Temple and Schur bounds for Ni₅Fe as a centred wheel with 5 spokes

Sites 1…5 are Ni²⁺ (s = 1); site 6 is Fe³⁺ (s = 5/2). H = Σ J Sᵢ·Sⱼ over 10 bonds (model values, cm⁻¹):
J = 30 on 1–6, 3–6, 4–6, 5–6
J = 25 on 2–6
J = 10 on 1–2, 1–5, 2–3, 3–4, 4–5
Bound E(S), the lowest energy of total spin S, and find the ground state's spin.

Bounds are rounded outwards (lower ones down, upper ones up), and the squared elements w and the terms of Schur's sum are rounded up. Errors and differences come from the printed numbers.

With S(…) summing spins, H is H₀ = 10 S(1,4)·S₅ + 10 S₂·S₃ + 30 S(1…5)·S₆ plus V = 10 S₁·S₂ − 5 S₂·S₆ + 10 S₃·S₄. If S(1,4), S(1,4,5), S(2,3) and S(1…5) have spins a, b, c and d, H₀ has Kambe's levels ε = −5 a(a+1) + 5 b(b+1) + 5 c(c+1) − 15 d(d+1) + 15 S(S+1) − 161.25. Piece by piece,
  10 S₁·S₂ ≥ −10×1×(1 + 1) = −20
  −5 S₂·S₆ ≥ −5×1×(5/2) = −12.5
  10 S₃·S₄ ≥ −10×1×(1 + 1) = −20
So V ≥ −20 − 12.5 − 20 = −52.5.

By Weyl, a sector's nth level is at least its nth ε − 52.5; ρ is this bound for n = 2. Its first Kambe state has ⟨H⟩ = η ≥ E, where each bond of V adds J × projection factors × the dot product of the groups it joins. V's squared elements w to other states follow from 6j symbols, and only nonzero ones are listed. Temple gives E ≥ η − Σw/(ρ − η) if η < ρ. The Schur complement gives E ≥ L if L < ρ and Σ w/(ε − 52.5 − L) ≤ η − L.

S = 5/2, 51 multiplets: (a, b, c, d) = (2, 3, 2, 5) at ε = −420, (2, 2, 2, 4) at −300, (2, 3, 1, 4) at −290, (1, 2, 2, 4) at −280, …
  η = −420 + 10×(1/3)×(1/2)×6 − 5×(1/5)×(−15) + 10×(1/2)×(1/3)×6 = −385, and ρ = −352.5.
  To (2, 3, 1, 4) at −290: w = 5²×55/72 < 19.1
  To (2, 3, 2, 4) at −270: w = 5²×11/24 < 11.46
  Temple: E ≥ −385 − 30.56/32.5 ≥ −385.941.
  Schur: L = −385.625 works, as 19.1/43.125 + 11.46/63.125 ≤ 0.4429 + 0.1816 = 0.6245 ≤ 0.625.

S = 3/2, 44 multiplets: (a, b, c, d) = (2, 2, 2, 4) at ε = −375, (2, 3, 1, 4) at −365, (1, 2, 2, 4) at −355, (2, 3, 2, 4) at −345, …
  η = −375 + 10×(5/12)×(1/2)×4 − 5×(1/4)×(−25/2) + 10×(1/2)×(5/12)×4 = −8225/24, between −342.7084 and −342.7083, and ρ = −417.5.
  To (2, 3, 2, 4) at −345: w = (10 + 10)²×5/36 < 55.56
  To (2, 2, 1, 3) at −275: w = 5²×135/224 < 15.07
  To (2, 2, 2, 3) at −255: w = 5²×135/448 < 7.534
  Temple fails, as η ≥ ρ.
  Schur: L = −417.501 works, as 55.56/20.001 + 15.07/90.001 + 7.534/110.001 ≤ 2.7779 + 0.1675 + 0.0685 = 3.0139 ≤ 74.7926. Only L < ρ stops L from rising, although V doesn't couple the first state to the second.

S = 1/2, 25 multiplets: (a, b, c, d) = (2, 1, 2, 3) at ε = −320, (2, 2, 1, 3) at −320, (1, 1, 2, 3) at −300, (1, 2, 1, 3) at −300, …
  η = −320 + 10×(3/4)×(1/2)×2 − 5×(1/3)×(−10) + 10×(1/2)×(3/4)×2 = −865/3, between −288.3334 and −288.3333. The lowest ε is degenerate, so Weyl's E ≥ −372.5 stands.

S = 7/2, 45 multiplets: (a, b, c, d) = (2, 3, 2, 5) at ε = −315, (2, 2, 2, 4) at −195, (2, 3, 1, 4) at −185, (1, 2, 2, 4) at −175, …
  η = −315 + 10×(1/3)×(1/2)×6 − 5×(1/5)×(−23/2) + 10×(1/2)×(1/3)×6 = −283.5, and ρ = −247.5.
  To (2, 3, 1, 4) at −185: w = 5²×8/5 = 40
  To (2, 3, 2, 4) at −165: w = 5²×24/25 = 24
  Temple: E ≥ −283.5 − 64/36 ≥ −285.278.
  Schur: L = −284.705 works, as 40/47.205 + 24/67.205 ≤ 0.8474 + 0.3572 = 1.2046 ≤ 1.205.

Diagonalization certifies −385.27427 ≤ E(5/2) ≤ −385.27426. Errors from that upper end, relative to η − E ≈ −385 + 385.27426 = 0.27426, with Schur and Ritz keeping the lowest Kambe states exactly:
  Weyl: ≥ −472.5 (31804%)
  Temple: ≥ −385.941 (243%)
  1 state: ≥ −385.625 (128%), ≤ −385 (100%)
  2 states: ≥ −385.626 (128%), ≤ −385.000 (100%)
  3 states: ≥ −385.381 (39%), ≤ −385.171 (38%)
  5 states: ≥ −385.27450 (0.088%), ≤ −385.27341 (0.31%)
  11 states: ≥ −385.27440 (0.051%), ≤ −385.27380 (0.17%)
  16 states: ≥ −385.27427 (<0.01%), ≤ −385.27426 (<0.01%)
Schur's bound holds at every size, but need not rise with it.
Second-order perturbation theory, −385 − 19.1/130 − 11.46/150 ≈ −385.223, is too high by 19% of η − E.

For other spins Weyl gives E(9/2) ≥ −232.5 from (2, 3, 2, 5), E(11/2) ≥ −67.5 from (2, 3, 2, 5), E(13/2) ≥ 127.5 from (2, 3, 2, 5), and no less for the rest. That leaves S = 3/2 and 5/2 open. With every sector diagonalized, E(5/2) ≤ −385.27426 and any other spin has E ≥ −353.7486, so 5/2 is lowest, by at least 31.52566 cm⁻¹.